Certified correlations of a spin-(1, ½, 1, 1) Heisenberg strip with four sites, one square and one pendant spin per cell

Each cell n ∈ ℤ has spins aₙ, bₙ, cₙ and dₙ of lengths 1, ½, 1 and 1 (ħ = 1), and

H = Σₙ [aₙ·bₙ + bₙ·aₙ₊₁ + aₙ·cₙ + cₙ·aₙ₊₁ + cₙ·dₙ].

Bound the mean of O = dₙ·aₙ₊₁, averaged over n, in every ground state, and then other correlations.

Bounds, including those on probabilities, are rounded outwards (lower ones down, upper ones up). Widths and probabilities come from the printed bounds.

The spectrum of O runs from −2 to 1. A matrix-product state of bond dimension χ = 48 has energy at most U = −5.1235 per cell. A ground state of H is a trial state for H + tΣₙO, so if that operator's energy is at least L(t), then t⟨O⟩ ≥ L(t) − U.

For t = 0.5, that operator is the sum of the translates of

K = a₁·b₁ + b₁·a₂ + a₁·c₁ + c₁·a₂ + c₁·d₁ + 0.5 d₁·a₂.

The lowest sectors of K begin at −4.852 for total spin ½, −4.9874 for 3/2 and −2.895 for 5/2. So ⟨O⟩ ≥ (−4.988 + 5.1235)/0.5 ≥ 0.271.

Averaged over translations, any state's density matrix on the consecutive sites d₁, a₂, b₂, c₂, d₂, a₃, b₃, c₃ (written d₁…c₃) has equal marginals on its first and last four spins. Minimizing the energy over all such matrices, at round values of t picked with hindsight from the optimization below, gives:

t | L(t) | ⟨O⟩
−20 | −25.088 | ≤ 0.999
−10 | −15.103 | ≤ 0.998
−5 | −10.126 | ≤ 1.001
0.2 | −5.1049 | ≥ 0.093
0.5 | −4.873 | ≥ 0.501
1 | −4.802 | ≥ 0.321

With t optimized for each side, and shown rounded, the interval closes as follows. Each row rests on separate certificates, which are not printed. At infinite t, H drops out, which leaves a bound on O alone, such as an end of its spectrum. Widths are fractions of the operator's spectral range.

best cluster tried of each length, by L(0) | L(0) | best t (lower, upper) | ⟨O⟩ | width | time
a₁…a₂ | −5.450 | 0.5716, −∞ | 0.348 to 1 | 22% | 0.1 s
d₁…a₃ | −5.399 | 0.582, −33 | 0.356 to 1 | 21% | 0.3 s
d₁…b₃ | −5.383 | 0.62, −27 | 0.368 to 1 | 21% | 0.4 s
d₁…c₃ | −5.277 | 0.58, −11.4 | 0.515 to 0.998 | 16% | 2 s

Without any U, d₁…c₃ allows −2 to 1; with U = −3.99999 (χ = 1), −0.776 to 1; with U = −4.816 (χ = 2), 0.036 to 1; with U = −5.062 (χ = 4), 0.411 to 1.

The same method bounds other means. The last two columns, from the density matrix that gives L(0) and from the trial state, are uncertified.

operator | spectral range | proved on d₁…c₃ | width | at L(0) | trial state
aₙ·bₙ | 1.5 | −0.901 to −0.417 | 32% | −0.703 | −0.671
aₙ·cₙ | 3 | −1.483 to −0.816 | 22% | −1.193 | −1.147
cₙ·dₙ | 3 | −1.719 to −1.136 | 19% | −1.474 | −1.487
bₙ·cₙ | 1.5 | 0.310 to 0.5 | 13% | 0.464 | 0.463
(cₙ·dₙ)² | 3 | 1.939 to 3.211 | 42% | 2.618 | 2.657
dₙ·aₙ₊₁ | 3 | 0.515 to 0.998 | 16% | 0.879 | 0.887
(dₙ·aₙ₊₁)² | 3 | 1 to 1.159 | 5.3% | 1.007 | 1.006
bₙ·dₙ | 1.5 | −0.751 to −0.150 | 40% | −0.474 | −0.477
dₙ·bₙ₊₁ | 1.5 | −0.746 to −0.097 | 43% | −0.473 | −0.417

These averages over n have consequences. The spins aₙ and bₙ add up to ½ with mean probability 61.1 to 93.4%. The spins cₙ and dₙ are entangled for at least some n, as −1.136 < −1, the limit for separable states.